A donor in a parabolic dot

The confinement has ω_x = 0.1, ω_y = 0.25 and ω_z = 0.5. In effective atomic units and without spin, H = ½p² + 0.005x² + 0.03125y² + 0.125z² − 1/r. Enclose E, the lowest level with even parity under x → −x, even parity under y → −y and odd parity under z → −z, in the 3D continuum.

Bounds, including intermediate ones, are rounded outwards (lower ones down, upper ones up), and each ε up to which W ≥ 0 is proved is rounded down. Gaps and percentages come from the printed numbers.

Expanded, H = H₀ − 1/r with H₀ = ½p² + 0.005x² + 0.03125y² + 0.125z². Its normal modes have Ω = 0.1 along x; Ω = 0.25 along y; Ω = 0.5 along z, with one quantum of 0.5 for the odd parity. So its spectrum in the sector starts at E₀ = 0.925.

Dropping the harmonic terms leaves the Coulomb level n = 2, so E ≥ −1/8. Giving 0.22p² to the attraction puts its level n = 2 at −0.125/0.44. Then H₀ − 0.22p² starts at 0.925·√0.56 ≥ 0.6922. Together, E ≥ 0.4081. From above, the trial function r e^(−λr) with nℓ, abs(m) = 2p, 0 has ⟨H⟩ = 0.5λ² − 0.5λ + 0.616875/λ², and λ = 1.2 gives E ≤ 0.5484.

To prove E ≥ ε, show that H − ε has no negative eigenvalue. For a share t of the kinetic energy, write H − ε = [t(p² + λ²)/2 − 1/r] + W. The bracket is diagonal in the Sturmians, which are Coulomb functions with the common exponent λ and ⟨1/r⟩ = 1. Its entries are tλn − 1, with n = radial nodes + ℓ + 1, so only the first few are negative. If W ≥ 0, then W ≥ WP(PWP)⁻¹PW for any projector P (Aronszajn), and with P on a few Sturmians that leaves a finite matrix. For one function φ, with w = ⟨s, Wφ⟩ on each Sturmian s, the determinant changes sign, so that one negative eigenvalue is lifted, if ⟨φ, Wφ⟩ + Σw²/(tλn − 1) < 0. Sturmians left out of a table have w = 0.

Take t = 0.354, λ = 1.3 and ε = 0.442. Then H₀ − 0.177p² starts at 0.925·√0.646 ≥ 0.74346. That is at least ε + tλ²/2 = 0.74113, so W ≥ 0. For the single Sturmian φ with nℓ, abs(m) = 2p, 0,
  Wφ = [1.6796/r − 1.287 + 0.005x² + 0.03125y² + 0.125z²]φ.
The table has each operator's element between s and φ at λ = 1. By scaling, w is their sum with the weights −1.287/1.3 = −0.99, 0.005/1.3³ ≈ 0.0022758, 0.03125/1.3³ ≈ 0.014224 and 0.125/1.3³ ≈ 0.056896, plus 1.6796 for s = φ.
s (nℓ, abs(m)) | overlap | x² | y² | z² | w | tλn − 1 | w²/(tλn − 1)
2p, 0 | 2 | 3 | 3 | 9 | 0.2612 | −0.0796 | −0.8571
3p, 0 | −1 | −9/2 | −9/2 | −27/2 | 0.1477 | 0.3806 | 0.05732
4p, 0 | 0 | 9√10/10 | 9√10/10 | 27√10/10 | 0.5327 | 0.8408 | 0.3375
4f, 2 | 0 | 2√6 | −2√6 | 0 | −0.05853 | 0.8408 | 0.004074
4f, 0 | 0 | −6√10/5 | −6√10/5 | 12√10/5 | 0.3692 | 0.8408 | 0.1621
5p, 0 | 0 | −3√5/10 | −3√5/10 | −9√5/10 | −0.1256 | 1.301 | 0.01213
5f, 2 | 0 | −√3 | √3 | 0 | 0.02069 | 1.301 | 3.3e-4
5f, 0 | 0 | 3√5/5 | 3√5/5 | −6√5/5 | −0.1305 | 1.301 | 0.01309
The last column and ⟨φ, Wφ⟩ = 0.2612 add up to −0.0094 < 0. That lifts the bracket's only negative entry, so E ≥ 0.442.

A mixture φ = Σ c·s does better, at t = 0.42, λ = 1.1 and ε = 0.449. Then H₀ − 0.21p² starts at 0.925·√0.58 ≥ 0.70445. That covers ε + tλ²/2 = 0.7031. With ⟨X⟩ for ⟨s, Xφ⟩ at λ = 1.1,
  w = ⟨s, Wφ⟩ = 0.638·n·c − 1.054⟨1⟩ + 0.005⟨x²⟩ + 0.03125⟨y²⟩ + 0.125⟨z²⟩.
s (nℓ, abs(m)) | c | ⟨1⟩ | ⟨x²⟩ | ⟨y²⟩ | ⟨z²⟩ | w | tλn − 1 | w²/(tλn − 1)
2p, 0 | 6 | 10.000 | 10.143 | 10.143 | 30.428 | 1.2872 | −0.076 | −21.801
3p, 0 | 1 | −2.72727 | −11.2697 | −11.2697 | −33.8092 | 0.15387 | 0.386 | 0.0613
4p, 0 | 0 | −1.4374 | 2.1383 | 2.1383 | 6.4148 | 2.3944 | 0.848 | 6.7608
4f, 2 | 0 | 0 | 12.8824 | −12.8824 | 0 | −0.33816 | 0.848 | 0.13485
4f, 0 | 0 | 0 | −9.9786 | −9.9786 | 19.957 | 2.1329 | 0.848 | 5.3647
5p, 0 | 0 | 0 | 3.0240 | 3.0240 | 9.0720 | 1.2436 | 1.31 | 1.1806
5f, 2 | 0 | 0 | 1.3013 | −1.3013 | 0 | −0.034159 | 1.31 | 8.91e-4
5f, 0 | 0 | 0 | −1.0080 | −1.0080 | 2.0160 | 0.21546 | 1.31 | 0.0354
6p, 0 | 0 | 0 | −1.3335 | −1.3335 | −4.0004 | −0.54839 | 1.772 | 0.16971
6f, 2 | 0 | 0 | −2.7605 | 2.7605 | 0 | 0.072463 | 1.772 | 0.00296
6f, 0 | 0 | 0 | 2.1383 | 2.1383 | −4.2766 | −0.45706 | 1.772 | 0.11789
Here Σ cw = 7.877 and the last column sums to −7.972. Their total is negative, so E ≥ 0.449.

Now P takes all Sturmians with n ≤ N. The upper bound is Rayleigh–Ritz's in the same shells, with its own λ, and both are checked in interval arithmetic.
N | functions | λ | t | lower | upper | gap/binding | seconds, given λ
2 | 1 | 1.4 | 0.322 | 0.443 | 0.549 | 0.23 | 0.01
3 | 2 | 1.8 | 0.225 | 0.4494 | 0.506 | 0.12 | 0.01
4 | 5 | 1.5 | 0.2887 | 0.4553 | 0.469 | 0.029 | 0.02
6 | 14 | 1.5 | 0.287 | 0.45767 | 0.4597 | 0.0044 | 0.02
8 | 30 | 2 | 0.1876 | 0.45839 | 0.45876 | 7.9e-4 | 0.03
11 | 70 | 2.5 | 0.1294 | 0.4585695 | 0.4585840 | 3.1e-5 | 0.07
15 | 168 | 2.5 | 0.1294 | 0.45857704 | 0.45857740 | 7.7e-7 | 0.3
The binding energy obeys 0.46642260 ≤ E₀ − E ≤ 0.46642296, and relative gaps use its lower end. The earlier lower bounds fall short of the best upper one by 125% (free atom), 11% (shared kinetic energy), 3.6% (one-function projection) and 2.1% (mixture).

Keeping only the lowest angular momenta, at N = 11 and the same λ, with t searched afresh:
max ℓ | its weight in ψ at N = 15 (uncertified) | lower | upper
1 | 0.9483 | 0.4492 | 0.495
3 | 0.0485 | 0.45786 | 0.4621
5 | 0.0029 | 0.458488 | 0.45896
7 | 2.1e-4 | 0.458562 | 0.458620

At N = 11 and λ = 2.5, a small t leaves more Sturmians with tλn < 1, and a large t makes W ≥ 0 fail sooner:
t | 1/(tλ) | W ≥ 0 is proved up to ε = | lower
0.01 | 40.0 | 0.8891 | none found
0.03 | 13.3 | 0.8172 | none found
0.07 | 5.71 | 0.6732 | 0.45846
0.1294 | 3.09 | 0.4587 | 0.4585695
0.25 | 1.60 | 0.0198 | 0.019

The best Ritz function's moments (uncertified), with the first trial's in brackets, are ⟨1/r⟩ ≈ 0.533 (0.600), ⟨x²⟩ ≈ 1.77 (1.04), ⟨y²⟩ ≈ 1.30 (1.04) and ⟨z²⟩ ≈ 2.50 (3.13).

Other levels, bounded the same way:
sector | level | lower | upper | level − E ≥ | ≤
even in x, even in y, even in z | 1 | −0.38385 | −0.38377 | −0.84243 | −0.84234
odd in x, even in y, even in z | 1 | 0.17338 | 0.17342 | −0.28520 | −0.28515
odd in x, even in y, odd in z | 1 | 0.73051 | 0.73053 | 0.27193 | 0.27196

The sector's lowest level of H + gz² is concave in g, and its slope is the mean ⟨z²⟩. So the chords between lower bounds at ±g and E ≤ 0.45857740 enclose that mean.
g | lower at g | lower at −g | mean ≥ | ≤
0.002 | 0.46356691 | 0.45355293 | 2.494 | 2.513
0.0001 | 0.45882733 | 0.45832650 | 2.4993 | 2.5090
0.00002 | 0.45862711 | 0.45852681 | 2.485 | 2.530